A sum of squares for a Heisenberg magnet on a graph of eight sites and eleven bonds

Site i has spin sᵢ and spin vector Sᵢ (ħ = 1). Enclose the lowest eigenvalue E₀ of
  (a) H = S₁·S₂ + S₁·S₃ + S₂·S₃ + S₂·S₄ + S₃·S₅ + S₄·S₅ + S₄·S₆ + S₅·S₇ + S₆·S₇ + S₆·S₈ + S₇·S₈, with all spins 1/2
  (b) H = 2S₁·S₂ + 2S₁·S₃ + S₂·S₃ + 2S₂·S₄ + 2S₃·S₅ + 2S₄·S₅ + 2S₄·S₆ + 2S₅·S₇ + S₆·S₇ + 2S₆·S₈ + 2S₇·S₈, with all spins 1/2

Bounds are rounded outwards (lower ones down, upper ones up). Percentages come from the rounded numbers as printed.

(a) The aim is to write the energy as a constant plus squares A†A, whose means cannot be negative. Write [i j] for 4Sᵢ·Sⱼ. For spins ½, [i j]² = 3 − 2[i j] and [i j][j k] + [j k][i j] = 2[i k]. H is unchanged by the site permutations (1 8)(2 6)(3 7) and (2 3)(4 5)(6 7). Average the ground state over the group that these generate, and write ≃ between operators that then have equal means. Let K = 4H ≃ 4[1 2] + 2[2 3] + 4[2 4] + [4 5], and take
  A₁ = 8 + 2[3 5] + [4 5] + 2[5 7]
    A₁² = 91 + 24[3 5] + 14[4 5] + 24[5 7] + 4[3 4] + 8[3 7] + 4[4 7] ≃ 91 + 48[2 4] + 14[4 5] + 8[2 5] + 8[2 6]
  A₂ = 10 − 2[4 7] − [4 8] + 3[6 7] + 3[6 8] + 3[7 8]
    A₂² = 196 − 54[4 7] − 34[4 8] + 60[6 7] + 60[6 8] + 64[7 8] − 18[4 6] − 12[4 7][6 8] − 6[4 8][6 7] ≃ 196 − 54[2 5] − 34[1 4] + 60[2 3] + 124[1 2] − 18[2 4] − 12[1 2][3 4] − 6[1 4][2 3]
  A₃ = 6 + 2[1 2] + 2[1 4] + [2 3] + 2[2 4] + 2[3 4]
    A₃² = 87 + 24[1 2] + 24[1 4] + 18[2 3] + 28[2 4] + 20[3 4] + 12[1 3] + 8[1 2][3 4] + 4[1 4][2 3] ≃ 87 + 36[1 2] + 24[1 4] + 18[2 3] + 28[2 4] + 20[2 5] + 8[1 2][3 4] + 4[1 4][2 3]
Let W = 13A₁² + 4A₂² + 6A₃², and compare it with the energy term by term:
operator | coefficient in W | in 180K
[1 2] | 4·124 + 6·36 = 712 | 720
[2 3] | 4·60 + 6·18 = 348 | 360
[2 4] | 13·48 + 4·(−18) + 6·28 = 720 | 720
[4 5] | 13·14 = 182 | 180
[2 5] | 13·8 + 4·(−54) + 6·20 = 8 | 0
[2 6] | 13·8 = 104 | 0
[1 4] | 4·(−34) + 6·24 = 8 | 0
[1 2][3 4] | 4·(−12) + 6·8 = 0 | 0
[1 4][2 3] | 4·(−6) + 6·4 = 0 | 0
1 | 13·91 + 4·196 + 6·87 = 2489 | 0
So 180K ≃ W − 2489 + 8[1 2] + 12[2 3] − 2[4 5] − 8[2 5] − 104[2 6] − 8[1 4]. As ⟨W⟩ ≥ 0 and each bracket is −3 or 1, 4E₀ ≥ (−2489 − 24 − 36 − 2 − 8 − 104 − 8)/180 = −2671/180 ≥ −14.8389.

For an upper bound, take 4a − 2b − c − d, where a = (1,2)(3,5)(4,6)(7,8), b = (1,2)(3,8)(4,5)(6,7), c = (1,2)(3,7)(4,8)(5,6), d = (1,6)(2,4)(3,5)(7,8) are products of singlets (↑↓ − ↓↑)/√2. Between two of them, Sᵢ·Sⱼ is −3/4 or 3/4 times the overlap if their bonds link i to j in an odd or even number of steps, and otherwise 0. So
  ⟨a|H|a⟩ = (3/4)(−1 − 1 − 1 − 1) = −3
  ⟨a|b⟩ = −1/4, ⟨a|H|b⟩ = (−3/16)(−1 − 1 − 1 − 1 − 1 − 1 + 1 − 1) = 9/8
  ⟨a|c⟩ = 1/4, ⟨a|H|c⟩ = (3/16)(−1 − 1 + 1 − 1 + 1 − 1 + 1 − 1) = −3/8
  ⟨a|d⟩ = −1/2, ⟨a|H|d⟩ = (−3/8)(−1 − 1 − 1 − 1 − 1) = 15/8
  ⟨b|H|b⟩ = (3/4)(−1 − 1 − 1) = −9/4
  ⟨b|c⟩ = −1/4, ⟨b|H|c⟩ = (−3/16)(−1 − 1 − 1 + 1 + 1 − 1 − 1 + 1) = 3/8
  ⟨b|d⟩ = 1/8, ⟨b|H|d⟩ = (3/32)(−1 + 1 − 1 − 1 − 1 − 1 − 1 − 1 − 1 + 1 − 1) = −21/32
  ⟨c|H|c⟩ = (3/4)(−1) = −3/4
  ⟨c|d⟩ = −1/8, ⟨c|H|d⟩ = (−3/32)(−1 − 1 + 1 − 1 − 1 + 1 − 1 + 1 − 1 + 1 − 1) = 9/32
  ⟨d|H|d⟩ = (3/4)(−1 − 1 − 1) = −9/4
and ⟨H⟩ = [16·(−3) − 16·(9/8) − 8·(−3/8) − 8·(15/8) + 4·(−9/4) + 4·(3/8) + 4·(−21/32) − 3/4 + 2·(9/32) − 9/4]/[16 − 16·(−1/4) − 8·(1/4) − 8·(−1/2) + 4 + 4·(−1/4) + 4·(1/8) + 1 + 2·(−1/8) + 1] = −1449/436 ≤ −3.3233.

Hence −3.7098 ≤ E₀ ≤ −3.3233, a gap of 12% of the trial energy's depth below the spectrum's mean (at 0). Numerically (uncertified) E₀ ≈ −3.4139, so the lower bound has 77% of the slack.

(b) Average as before. Let K = 4H ≃ 8[1 2] + 2[2 3] + 8[2 4] + 2[4 5], and take
  A₁ = 8 + 2[3 5] + [4 5] + 2[5 7]
    A₁² = 91 + 24[3 5] + 14[4 5] + 24[5 7] + 4[3 4] + 8[3 7] + 4[4 7] ≃ 91 + 48[2 4] + 14[4 5] + 8[2 5] + 8[2 6]
  A₂ = 10 + 3[6 7] + 3[6 8] + 3[7 8]
    A₂² = 181 + 60[6 7] + 60[6 8] + 60[7 8] ≃ 181 + 60[2 3] + 120[1 2]
  A₃ = 6 − 5[2 3] + 2[2 4] − 3[3 4]
    A₃² = 150 − 122[2 3] + 46[2 4] − 74[3 4] ≃ 150 − 122[2 3] + 46[2 4] − 74[2 5]
Let W = 9A₁² + 4A₂² + A₃²:
operator | in W | in 60K
[1 2] | 4·120 = 480 | 480
[2 3] | 4·60 − 122 = 118 | 120
[2 4] | 9·48 + 46 = 478 | 480
[4 5] | 9·14 = 126 | 120
[2 5] | 9·8 − 74 = −2 | 0
[2 6] | 9·8 = 72 | 0
1 | 9·91 + 4·181 + 150 = 1693 | 0
So 60K ≃ W − 1693 + 2[2 3] + 2[2 4] − 6[4 5] + 2[2 5] − 72[2 6]. Thus 4E₀ ≥ (−1693 − 6 − 6 − 6 − 6 − 72)/60 = −1789/60 ≥ −29.8167.

For an upper bound, take 2a + 2b − c − d, where a = (1,2)(3,5)(4,6)(7,8), b = (1,3)(2,4)(5,7)(6,8), c = (1,2)(3,8)(4,6)(5,7), d = (1,6)(2,4)(3,5)(7,8). So
  ⟨a|H|a⟩ = (3/4)(−2 − 2 − 2 − 2) = −6
  ⟨a|b⟩ = 1/8, ⟨a|H|b⟩ = (3/32)(−2 − 2 + 1 − 2 − 2 + 2 − 2 − 2 + 1 − 2 − 2) = −9/8
  ⟨a|c⟩ = −1/2, ⟨a|H|c⟩ = (−3/8)(−2 − 2 − 2 − 2 − 2) = 15/4
  ⟨a|d⟩ = −1/2, ⟨a|H|d⟩ = (−3/8)(−2 − 2 − 2 − 2 − 2) = 15/4
  ⟨b|H|b⟩ = (3/4)(−2 − 2 − 2 − 2) = −6
  ⟨b|c⟩ = −1/4, ⟨b|H|c⟩ = (−3/16)(−2 − 2 + 1 − 2 − 2 − 2 − 2) = 33/16
  ⟨b|d⟩ = −1/4, ⟨b|H|d⟩ = (−3/16)(−2 − 2 − 2 − 2 + 1 − 2 − 2) = 33/16
  ⟨c|H|c⟩ = (3/4)(−2 − 2 − 2) = −9/2
  ⟨c|d⟩ = 1/4, ⟨c|H|d⟩ = (3/16)(−2 − 2 − 2 − 2 − 2 − 2) = −9/4
  ⟨d|H|d⟩ = (3/4)(−2 − 2 − 2) = −9/2
and ⟨H⟩ = [4·(−6) + 8·(−9/8) − 4·(15/4) − 4·(15/4) + 4·(−6) − 4·(33/16) − 4·(33/16) − 9/2 + 2·(−9/4) − 9/2]/[4 + 8·(1/8) − 4·(−1/2) − 4·(−1/2) + 4 − 4·(−1/4) − 4·(−1/4) + 1 + 2·(1/4) + 1] = −234/35 ≤ −6.6857.

Hence −7.4542 ≤ E₀ ≤ −6.6857, a gap of 11% of the trial energy's depth below the spectrum's mean (at 0). Numerically E₀ ≈ −6.8801, so the lower bound has 75% of the slack.